Gap of a frustration-free condensate with 3 modes

N bosons with annihilators a, b, c have the Hamiltonian H/N, where H = B₁†B₁ + B₂†B₂ + B₃†B₃ + B₄†B₄ + B₅†B₅ and
B₁ = 2a² − bc
B₂ = 4a² − c²
B₃ = 4ab − c²
B₄ = ac − 2b²
B₅ = 2ac − c²
Bound the least nonzero level Δ as N → ∞.

All bounds are rounded outwards (lower ones down, upper ones up). The percentage width comes from the printed bounds.

H is a sum of positive terms hᵢⱼ, one for each pair of particles. On monomials in the creation operators it acts by differentiation, and is an integer matrix. Two particles: H = [[40,0,0,0,−2,−8], [0,16,0,0,0,−8], [0,0,5,−4,0,−4], [0,0,−2,8,0,0], [−4,0,0,0,1,0], [−8,−4,−2,0,0,6]] on a²,ab,ac,b²,bc,c². So a pair term has norm at most 42.045.

Upper bounds. A condensate φ on which every B vanishes has zero energy. Move one boson to an eigenvector of the weighted sum of ∇B∇Bᵀ/|φ|². That state is an eigenstate of H/N up to an error of order 1/√N, so each nonzero eigenvalue x is at least Δ. For example, by amplitudes a:b:c,
1:1:2 has [[58,0,−29], [0,18,−9], [−29,−9,19]]/3, x(3x² − 95x + 522) = 0, so Δ ≤ (95 − √2761)/6 ≤ 7.0758.

Lower bounds. H² sums products of pair terms that coincide (≥ 0), share one particle (T) or are disjoint (R ≥ 0). If T + tR ≥ κH for n particles and some fixed t, averaging over the n-subsets of N particles gives T + tR(n − 3)/(N − 3) ≥ κH(N − 2)/(n − 2). For large N the left side is at most H², so Δ ≥ κ/(n − 2). For n = 3, κ is the least generalized eigenvalue away from the zero mode. On the class of connected states on which H acts:
a³,a²b,a²c,ab²,abc,ac²,b³,b²c,bc²,c³: H = [[120,0,0,0,−2,−8,0,0,0,0], [0,72,0,0,0,−8,0,−4,−8,0], [0,0,50,−4,0,−4,0,0,−4,−24], [0,0,−4,40,0,0,0,0,−8,0], [−12,0,0,0,22,0,−12,0,−4,−24], [−24,−8,−4,0,0,16,0,−4,0,−12], [0,0,0,0,−2,0,24,0,0,0], [0,−4,0,0,0,−4,0,10,0,0], [0,−8,−4,−8,−2,0,0,0,8,0], [0,0,−8,0,−4,−4,0,0,0,18]], T = [[9600,0,0,0,−202,−720,24,32,8,144], [0,3080,32,0,0,−512,0,−132,−272,96], [0,32,986,−276,72,−156,0,16,−36,−480], [0,0,−276,1032,0,8,0,0,−192,96], [−1212,0,144,0,298,128,−396,0,−76,−432], [−2160,−512,−156,8,64,370,0,−20,80,−180], [24,0,0,0,−66,0,384,0,0,48], [96,−132,16,0,0,−20,0,42,0,24], [24,−272,−36,−192,−38,80,0,0,58,48], [144,32,−160,32,−72,−60,48,8,16,240]], κ = −4.841
That proves nothing.

Lower bounds on Δ as n grows. Knabe's version uses only the n-particle gap ε and the pair term's norm, and the other columns are κ/(n − 2):
n | largest matrix | gap ε of H ≥ | Knabe (ε − 42.045)/(n − 2) | t = 0 | t = 1 | t = 100 | seconds
3 | 10 | 6.035 | none | fails (≈ −4.8) | fails (≈ −4.8) | fails (≈ −4.8) | 0.01
4 | 15 | 14.5 | none | fails (≈ −0.37) | 0.624 | 6.63 | 0.02
5 | 21 | 24.32 | none | 1.64 | 3.28 | 6.95 | 0.02
7 | 36 | 39.83 | none | 3.25 | 5.05 | 7.025 | 0.03
10 | 66 | 61.35 | 2.41 | 4.35 | 5.88 | 7.048 | 0.04
15 | 136 | 96.88 | 4.21 | 5.09 | 6.37 | 7.060 | 0.08
25 | 351 | 167.7 | 5.46 | 5.60 | 6.68 | 7.0673 | 0.6

So 7.0673 ≤ Δ ≤ 7.0758, a width of 0.12% of the upper bound. A worst state (uncertified) at n = 25, t = 100 has mean composition 16:19:65%, against 17:17:67% (100% in all before rounding) for the best condensate above.